An electron in a layer with a Coulomb-like wall potential and a magnetic field: local-energy bounds

In effective atomic units, H = −½ d²/dz² − 0.5/z + 0.03125(z − 2)² acts in the 1D continuum region 0 < z < 4, with ψ = 0 on both walls. A magnetic field B = 0.25 lies in the plane of the walls, and the momentum along them centres its parabola at z = 2. Bound E, the lowest level, from both sides.

Bounds, including intermediate ones, are rounded outwards (lower ones down, upper ones up). Gaps and shortfalls come from the printed numbers.

The terms 0.125 − 0.125z + 0.03125z² are at least 0. Removing the wall at z = 4 lowers every level, to the Coulomb level n = 1, so E ≥ −0.5²/(2·1²) = −0.1250. A share 0.64 of the kinetic energy holds −0.5/z above its level n = 1, −0.125/0.64. The other 0.36 sees the empty cavity, whose lowest level exceeds 0.3084, so E ≥ 0.36·0.3084 − 0.125/0.64 ≥ −0.08429. The tangent 0.5/z ≤ (1/8)/z² + 1/2 turns the empty cavity's Bessel order 1/2 into 0. That function's first positive zero exceeds 2.404, so E ≥ 2.404²/32 − 1/2 ≥ −0.3194.

Put z = 4x and write ψ = f(x). On 0 < x < 1,
  Hf = [−x f″ − (4 − 4x + 16x² − 16x³)f]/(32x).
The boundary conditions are f(0) = 0 and f(1) = 0. If f > 0 inside, E lies between the extremes of the local energy e = Hf/f (Barta). For e to stay finite, f needs f″(0) = −4f′(0) and f″(1) = 0.

Degree 4 allows:
  f = x(1 − x)(3 − 3x + x²) = 3x − 6x² + 4x³ − x⁴,
  f′ = 3 − 12x + 12x² − 4x³,
  f″ = −12 + 24x − 12x²,
  32x·Hf = 12x² − 76x³ + 164x⁴ − 164x⁵ + 80x⁶ − 16x⁷,
  e = (3 − 16x + 25x² − 16x³ + 4x⁴)/(24 − 24x + 8x²).
Expand both polynomials in x^j(1 − x)^(4 − j):
j | numerator | denominator | ratio
0 | 3 | 24 | 0.125
1 | −4 | 72 | −0.056
2 | −5 | 80 | −0.063
3 | −2 | 40 | −0.050
4 | 0 | 8 | 0.000
The denominators are positive, so f has no other zero and e is a weighted mean of the ratios. Rows 2 and 0 prove −0.063 ≤ E ≤ 0.125.

Degree 7 does better:
  f = x(1 − x)(8 − 8x + 8x² − 11x³ + 8x⁴ − 2x⁵) = 8x − 16x² + 16x³ − 19x⁴ + 19x⁵ − 10x⁶ + 2x⁷,
  f′ = 8 − 32x + 48x² − 76x³ + 95x⁴ − 60x⁵ + 14x⁶,
  f″ = −32 + 96x − 228x² + 380x³ − 300x⁴ + 84x⁵,
  32x·Hf = −28x³ + 144x⁴ − 364x⁵ + 592x⁶ − 656x⁷ + 472x⁸ − 192x⁹ + 32x¹⁰,
  e = (−7x + 29x² − 62x³ + 86x⁴ − 78x⁵ + 40x⁶ − 8x⁷)/(64 − 64x + 64x² − 88x³ + 64x⁴ − 16x⁵).
Expand both polynomials in x^j(1 − x)^(7 − j):
j | numerator | denominator | ratio
0 | 0 | 64 | 0.0000
1 | −7 | 384 | −0.0182
2 | −13 | 1024 | −0.0127
3 | −22 | 1512 | −0.0146
4 | −12 | 1312 | −0.0091
5 | −7 | 672 | −0.0104
6 | −3 | 192 | −0.0156
7 | 0 | 24 | 0.0000
Rows 1 and 0, rounded outwards, prove −0.0183 ≤ E ≤ 0.0000. Subdivision sharpens that to −0.0131 ≤ E ≤ 0.0001, with e least near x = 0.34.

The next level is Δ ≈ 0.880 higher. Polynomials fitted to flatten e about a numerical solution's energy, checked exactly, give:
degree | lower | upper | gap/Δ | seconds
6 | −0.030 | 0.011 | 0.047 | 0.007
8 | −0.01226 | −0.01164 | 7.0e-4 | 0.009
10 | −0.011993 | −0.011929 | 7.3e-5 | 0.02
12 | −0.01196166 | −0.01196115 | 5.8e-7 | 0.02

At E ≈ −0.01196 the eigenfunction's series begins x − 2x² + 2.06x³ − 2.75x⁴ + 3.40x⁵, and f/8 begins x − 2x² + 2x³ − 2.38x⁴ + 2.38x⁵. The printed f of degree 7 has ⟨z⟩ ≈ 1.731, against 1.731 for the eigenfunction (both uncertified). Its bounds are 0.015 Δ apart, while its mean energy is only 5.9e-7 Δ above E (from unrounded values). The comparison bounds fall short of the best upper bound by 0.13 Δ (free atom), 0.082 Δ (shared kinetic energy) and 0.35 Δ (inverse-square tangent).

Local-energy bounds on the same level with ∂ψ/∂z = −σψ at z = 4:
σ | lower | upper
0 | −0.12347 | −0.12346
0.2 | −0.10131 | −0.10130
2 | −0.04197 | −0.04196
∞ (ψ = 0) | −0.01197 | −0.01196